A waveguide of width 5 with four bulges

x | 0 | 2 | 3 | 5 | 9 | 12 | 16 | 17 | 19 | 25 | 27 | 30 | 31
ceiling | 5 | 5 | 8 | 8 | 7 | 6 | 10 | 9 | 12 | 8 | 11 | 8 | 7
floor | 0 | −2 | −1 | −1 | 0 | 1 | 2 | 3 | 4 | 3 | 4 | 3 | 2

Two hard walls run straight between these heights, and level beyond them. Bound the eigenvalues λₙ of −∇² below the continuum.

Bounds are rounded outwards (lower ones down, upper ones up), and all levels with the potential V are rounded down. Gaps and percentages come from the printed numbers.

The continuum's edge is π²/25 = 0.3947842. A cross-section of width w costs at least V = π²/w², so the lowest level of −f″ + Vf is a lower bound. Trial states f(x) times the local transverse ground state instead see W = V + (π²(a² + ab + b²)/3 + (a − b)²/4)/w², where a and b are the floor's and ceiling's slopes. So every level of −f″ + Wf is an upper bound (Born–Huang).

x | w | a, b | Ww²
0 to 2 | 5 to 7 | −1, 0 | 4π²/3 + 1/4 = 13.41
2 to 3 | 7 to 9 | 1, 3 | 16π²/3 + 1 = 53.64
3 to 5 | 9 | 0, 0 | π² = 9.870
5 to 9 | 9 to 7 | 1/4, −1/4 | 49π²/48 + 1/16 = 10.14
9 to 12 | 7 to 5 | 1/3, −1/3 | 28π²/27 + 1/9 = 10.35
12 to 16 | 5 to 8 | 1/4, 1 | 23π²/16 + 9/64 = 14.33
16 to 17 | 8 to 6 | 1, −1 | 4π²/3 + 1 = 14.16
17 to 19 | 6 to 8 | 1/2, 3/2 | 25π²/12 + 1/4 = 20.81
19 to 25 | 8 to 5 | −1/6, −2/3 | 43π²/36 + 1/16 = 11.85
25 to 27 | 5 to 7 | 1/2, 3/2 | 25π²/12 + 1/4 = 20.81
27 to 30 | 7 to 5 | −1/3, −1 | 40π²/27 + 1/9 = 14.73
30 to 31 | 5 | −1, −1 | 2π² = 19.74

At the energy edge − κ², the solution that decays on the left starts with f′/f = κ. By Sturm, a level lies lower exactly if f has a node or ends with f′/f < −κ. In unit steps, integrate with each step's least V at κ = 0.46, and with its largest W at κ = 0.36. The integration carries unrounded values.

to x | w there | least V | f′/f | largest W | f′/f
1 | 6 | 0.274 | 0.379 | 0.536 | 0.458
2 | 7 | 0.201 | 0.288 | 0.372 | 0.389
3 | 9 | 0.122 | 0.174 | 1.095 | 0.800
4 | 9 | 0.122 | 0.095 | 0.122 | 0.353
5 | 9 | 0.122 | 0.029 | 0.122 | 0.147
6 | 17/2 | 0.122 | −0.032 | 0.140 | 0.015
7 | 8 | 0.137 | −0.082 | 0.158 | −0.094
8 | 15/2 | 0.154 | −0.122 | 0.180 | −0.201
9 | 7 | 0.175 | −0.147 | 0.207 | −0.328
10 | 19/3 | 0.201 | −0.151 | 0.258 | −0.500
11 | 17/3 | 0.246 | −0.105 | 0.322 | −0.873
12 | 5 | 0.307 | 0.016 | 0.414 | −4.4
13 | 23/4 | 0.299 | 0.125 | 0.573 | node
14 | 13/2 | 0.234 | 0.155 | 0.433 | –
15 | 29/4 | 0.188 | 0.138 | 0.339 | –
16 | 8 | 0.154 | 0.096 | 0.273 | –
17 | 6 | 0.154 | 0.061 | 0.393 | –
18 | 7 | 0.201 | 0.074 | 0.578 | –
19 | 8 | 0.154 | 0.042 | 0.425 | –
20 | 15/2 | 0.154 | 0.012 | 0.211 | –
21 | 7 | 0.175 | 0.004 | 0.242 | –
22 | 13/2 | 0.201 | 0.022 | 0.281 | –
23 | 6 | 0.234 | 0.070 | 0.329 | –
24 | 11/2 | 0.274 | 0.149 | 0.392 | –
25 | 5 | 0.326 | 0.250 | 0.474 | –
26 | 6 | 0.274 | 0.272 | 0.832 | –
27 | 7 | 0.201 | 0.228 | 0.578 | –
28 | 19/3 | 0.201 | 0.201 | 0.367 | –
29 | 17/3 | 0.246 | 0.219 | 0.459 | –
30 | 5 | 0.307 | 0.280 | 0.589 | –
31 | 5 | 0.395 | 0.379 | 0.790 | –

The first ends above −0.46 with no node, so no level is below 0.1831. The second has a node, so λ₁ ≤ 0.2652. These and finer steps give these levels, where with V only the first is a bound:

step | levels with V | with W
1 | 0.1876, 0.2165, 0.2962, 0.3354, 0.39031 | 0.2582, 0.3766
1/4 | 0.1970, 0.2334, 0.3164, 0.3525 | 0.2442, 0.3482
1/32 | 0.2000, 0.2389, 0.3226, 0.3577 | 0.2406, 0.3404

Cutting off a lead 1.5 widths down with a Robin wall of coefficient κ leaves a tail that costs at least its threshold minus κ². So λₙ is at least the smaller of that and the cut region's n-th level, which finite elements bound by Lehmann–Goerisch. The same functions, with tails that decay at the rate κ, give upper bounds. Binding is the edge minus the upper bound.

n | κ | lower | upper | binding/edge | gap/binding
1 | 0.4149 | 0.222527 | 0.222531 | 43.6% | 0.0023%
2 | 0.3183 | 0.293375 | 0.293401 | 25.7% | 0.026%
3 | 0.1649 | 0.367553 | 0.367571 | 6.89% | 0.066%

Neumann cuts at x = 0 and 31 leave level 4 at or above 0.4053, so exactly three levels lie below the edge. Of the binding energies of the first three, in steps of 1/32, V gives 113%, 154% and 265%, and W gives 90%, 54% and nothing. The stepped V also has one spurious level.